Single positivity conditions for spinless fermions on a graph of six sites and eight bonds

The c are fermion operators, and n = c†c. There are N particles. Enclose the lowest eigenvalue E₀ of
  (a) H = 4n₁n₂ + 4n₁n₃ + 4n₁n₄ + 4n₂n₃ + 4n₂n₄ + 4n₃n₄ + 4n₄n₅ + 4n₅n₆ − (c†₁c₂ + c†₁c₃ + c†₁c₄ + c†₂c₃ + c†₂c₄ + c†₃c₄ + c†₄c₅ + c†₅c₆ + h.c.); N = 3
  (b) H = 8n₁n₂ + 8n₁n₃ + 4n₁n₄ + 8n₂n₃ + 4n₂n₄ + 4n₃n₄ + 8n₄n₅ + 8n₅n₆ − (c†₁c₂ + c†₁c₃ − c†₁c₄ + c†₂c₃ − c†₂c₄ − c†₃c₄ + c†₄c₅ + c†₅c₆ + h.c.); N = 3

Bounds are rounded outwards (lower ones down, upper ones up). Percentages come from the rounded numbers as printed.

(a) H is unchanged by complex conjugation and the site permutations (1 2 3) and (1 2). Average the ground state over the group that these generate, and write ≃ between operators that then have equal means. Then H ≃ −6c†₁c₂ − 6c†₁c₄ − 2c†₄c₅ − 2c†₅c₆ + 12n₁n₂ + 12n₁n₄ + 4n₄n₅ + 4n₅n₆. The aim is to write this as a constant plus positive multiples of operators P with ⟨P⟩ ≥ 0. Below, |A|² is A†A. The standard conditions D, Q and G are A†A for A made of cc, c†c† and c†c, while T1 and T2 are A†A + AA† for ccc and c†cc.

With inequalities on single sites and bonds, the operators are
  P₁ = n₁n₂ (D)
  P₂ = (1 − n₁)(1 − n₂) = 1 − n₁ − n₂ + n₁n₂ ≃ 1 − 2n₁ + n₁n₂ (Q)
  P₃ = |n₁(1 − n₂) − c†₁c₂|² = n₁ + n₂ − 2n₁n₂ − (c†₁c₂ + h.c.) ≃ 2n₁ − 2c†₁c₂ − 2n₁n₂
  P₄ = n₁n₄ (D)
  P₅ = (1 − n₁)(1 − n₄) = 1 − n₁ − n₄ + n₁n₄ (Q)
  P₆ = |n₁(1 − n₄) − c†₁c₄|² = n₁ + n₄ − 2n₁n₄ − (c†₁c₄ + h.c.) ≃ n₁ + n₄ − 2c†₁c₄ − 2n₁n₄
  P₇ = n₄n₅ (D)
  P₈ = (1 − n₄)(1 − n₅) = 1 − n₄ − n₅ + n₄n₅ (Q)
  P₉ = |n₄(1 − n₅) − c†₄c₅|² = n₄ + n₅ − 2n₄n₅ − (c†₄c₅ + h.c.) ≃ n₄ + n₅ − 2c†₄c₅ − 2n₄n₅
  P₁₀ = n₅n₆ (D)
  P₁₁ = (1 − n₅)(1 − n₆) = 1 − n₅ − n₆ + n₅n₆ (Q)
  P₁₂ = |n₅(1 − n₆) − c†₅c₆|² = n₅ + n₆ − 2n₅n₆ − (c†₅c₆ + h.c.) ≃ n₅ + n₆ − 2c†₅c₆ − 2n₅n₆
Then H ≃ 15P₁ + 3P₂ + 3P₃ + 15P₄ + 3P₅ + 3P₆ + 5P₇ + P₈ + P₉ + 5P₁₀ + P₁₁ + P₁₂ − 8, so E₀ ≥ −8.

Allowing triangles and tetrahedra too, the new operators are
  P₁₃ = Σn − 3 ≃ −3 + 3n₁ + n₄ + n₅ + n₆ (mean 0)
  P₁₄ = |c†₁ + c†₂ + c†₃ + c†₄|² = 4 − n₁ − n₂ − n₃ − n₄ − (c†₁c₂ + c†₁c₃ + c†₁c₄ + c†₂c₃ + c†₂c₄ + c†₃c₄ + h.c.) ≃ 4 − 3n₁ − n₄ − 6c†₁c₂ − 6c†₁c₄
  P₁₅ = (n₁ + n₂ + n₃ + n₄ − 1)(n₁ + n₂ + n₃ + n₄ − 2) = 2 − 2n₁ − 2n₂ − 2n₃ − 2n₄ + 2n₁n₂ + 2n₁n₃ + 2n₁n₄ + 2n₂n₃ + 2n₂n₄ + 2n₃n₄ ≃ 2 − 6n₁ − 2n₄ + 6n₁n₂ + 6n₁n₄ (consecutive integers)
Then H ≃ 5P₇ + P₈ + P₉ + 6P₁₁ + P₁₂ + 5P₁₃ + P₁₄ + 2P₁₅, so E₀ ≥ 0.

For an upper bound, take the state (unnormalized; a ket lists its sites' occupations, and its own creation operators stand in the order of those sites):
  |100110⟩ + 6|100101⟩ + 7|100011⟩ + |010110⟩ + 6|010101⟩ + 7|010011⟩ + |001110⟩ + 6|001101⟩ + 7|001011⟩ + 3|000111⟩ on sites 1, 2, 3, 4, 5 and 6, with ⟨c†₁c₂⟩ = ⟨c†₁c₃⟩ = ⟨c†₂c₃⟩ = 86/267, ⟨c†₁c₄⟩ = ⟨c†₂c₄⟩ = ⟨c†₃c₄⟩ = 7/89, ⟨c†₄c₅⟩ = 42/89, ⟨c†₅c₆⟩ = 6/89, ⟨n₁n₂⟩ = ⟨n₁n₃⟩ = ⟨n₂n₃⟩ = 0, ⟨n₁n₄⟩ = ⟨n₂n₄⟩ = ⟨n₃n₄⟩ = 37/267, ⟨n₄n₅⟩ = 4/89, ⟨n₅n₆⟩ = 52/89
This gives −6·(86/267) − 6·(7/89) − 2·(42/89) − 2·(6/89) = −310/89 from the hopping and 12·(37/267) + 4·(4/89) + 4·(52/89) = 372/89 from the interaction. So ⟨H⟩ = 62/89 ≤ 0.6967.

Hence 0 ≤ E₀ ≤ 0.6967, a gap of 20% of the energy that the trial state gains by hopping (3.483). Numerically (uncertified) E₀ ≈ 0.6943, so the lower bound has over 99% of the slack.

(b) Average as before. Then H ≃ −6c†₁c₂ + 6c†₁c₄ − 2c†₄c₅ − 2c†₅c₆ + 24n₁n₂ + 12n₁n₄ + 8n₄n₅ + 8n₅n₆.

With inequalities on single sites and bonds, the operators are
  P₁ = n₁n₂ (D)
  P₂ = (1 − n₁)(1 − n₂) = 1 − n₁ − n₂ + n₁n₂ ≃ 1 − 2n₁ + n₁n₂ (Q)
  P₃ = |n₁(1 − n₂) − c†₁c₂|² = n₁ + n₂ − 2n₁n₂ − (c†₁c₂ + h.c.) ≃ 2n₁ − 2c†₁c₂ − 2n₁n₂
  P₄ = n₁n₄ (D)
  P₅ = (1 − n₁)(1 − n₄) = 1 − n₁ − n₄ + n₁n₄ (Q)
  P₆ = |n₁(1 − n₄) + c†₁c₄|² = n₁ + n₄ − 2n₁n₄ + (c†₁c₄ + h.c.) ≃ n₁ + n₄ + 2c†₁c₄ − 2n₁n₄
  P₇ = n₄n₅ (D)
  P₈ = (1 − n₄)(1 − n₅) = 1 − n₄ − n₅ + n₄n₅ (Q)
  P₉ = |n₄(1 − n₅) − c†₄c₅|² = n₄ + n₅ − 2n₄n₅ − (c†₄c₅ + h.c.) ≃ n₄ + n₅ − 2c†₄c₅ − 2n₄n₅
  P₁₀ = n₅n₆ (D)
  P₁₁ = (1 − n₅)(1 − n₆) = 1 − n₅ − n₆ + n₅n₆ (Q)
  P₁₂ = |n₅(1 − n₆) − c†₅c₆|² = n₅ + n₆ − 2n₅n₆ − (c†₅c₆ + h.c.) ≃ n₅ + n₆ − 2c†₅c₆ − 2n₅n₆
Then H ≃ 27P₁ + 3P₂ + 3P₃ + 15P₄ + 3P₅ + 3P₆ + 9P₇ + P₈ + P₉ + 9P₁₀ + P₁₁ + P₁₂ − 8, so E₀ ≥ −8.

Allowing triangles and tetrahedra too, the new operators are
  P₁₃ = Σn − 3 ≃ −3 + 3n₁ + n₄ + n₅ + n₆ (mean 0)
  P₁₄ = |n₄(1 − n₅) − 2c†₄c₅|² = n₄ + 4n₅ − 5n₄n₅ − (2c†₄c₅ + h.c.) ≃ n₄ + 4n₅ − 4c†₄c₅ − 5n₄n₅
  P₁₅ = |n₄(1 − n₅) − 3c†₄c₅|² = n₄ + 9n₅ − 10n₄n₅ − (3c†₄c₅ + h.c.) ≃ n₄ + 9n₅ − 6c†₄c₅ − 10n₄n₅
  P₁₆ = |2n₅(1 − n₆) − c†₅c₆|² = 4n₅ + n₆ − 5n₅n₆ − (2c†₅c₆ + h.c.) ≃ 4n₅ + n₆ − 4c†₅c₆ − 5n₅n₆
  P₁₇ = n₁n₂n₃ + (1 − n₁)(1 − n₂)(1 − n₃) = 1 − n₁ − n₂ − n₃ + n₁n₂ + n₁n₃ + n₂n₃ ≃ 1 − 3n₁ + 3n₁n₂ (T1)
  P₁₈ = |c†₁ + c†₂ + c†₃ − c†₄|² = 4 − n₁ − n₂ − n₃ − n₄ − (c†₁c₂ + c†₁c₃ − c†₁c₄ + c†₂c₃ − c†₂c₄ − c†₃c₄ + h.c.) ≃ 4 − 3n₁ − n₄ − 6c†₁c₂ + 6c†₁c₄
  P₁₉ = (n₁ + n₂ + n₃ + n₄ − 1)(n₁ + n₂ + n₃ + n₄ − 2) = 2 − 2n₁ − 2n₂ − 2n₃ − 2n₄ + 2n₁n₂ + 2n₁n₃ + 2n₁n₄ + 2n₂n₃ + 2n₂n₄ + 2n₃n₄ ≃ 2 − 6n₁ − 2n₄ + 6n₁n₂ + 6n₁n₄ (consecutive integers)
Then 14H ≃ 96P₇ + 61P₈ + 14P₁₀ + 133P₁₁ + 126P₁₃ + P₁₄ + 4P₁₅ + 7P₁₆ + 56P₁₇ + 14P₁₈ + 28P₁₉ + 16, so E₀ ≥ 8/7 ≥ 1.1428.

For an upper bound, take the state:
  |100110⟩ + 7|100101⟩ + 2|100011⟩ + |010110⟩ + 7|010101⟩ + 2|010011⟩ + |001110⟩ + 7|001101⟩ + 2|001011⟩ on sites 1, 2, 3, 4, 5 and 6, with ⟨c†₁c₂⟩ = ⟨c†₁c₃⟩ = ⟨c†₂c₃⟩ = 1/3, ⟨c†₁c₄⟩ = ⟨c†₂c₄⟩ = ⟨c†₃c₄⟩ = ⟨n₁n₂⟩ = ⟨n₁n₃⟩ = ⟨n₂n₃⟩ = 0, ⟨c†₄c₅⟩ = 7/27, ⟨c†₅c₆⟩ = 7/54, ⟨n₁n₄⟩ = ⟨n₂n₄⟩ = ⟨n₃n₄⟩ = 25/81, ⟨n₄n₅⟩ = 1/54, ⟨n₅n₆⟩ = 2/27
This gives −6·(1/3) − 2·(7/27) − 2·(7/54) = −25/9 from the hopping and 12·(25/81) + 8·(1/54) + 8·(2/27) = 40/9 from the interaction. So ⟨H⟩ = 5/3 ≤ 1.6667.

Hence 1.1428 ≤ E₀ ≤ 1.6667, a gap of 19% of the energy that the trial state gains by hopping (2.778). Numerically E₀ ≈ 1.6395, so the lower bound has 95% of the slack.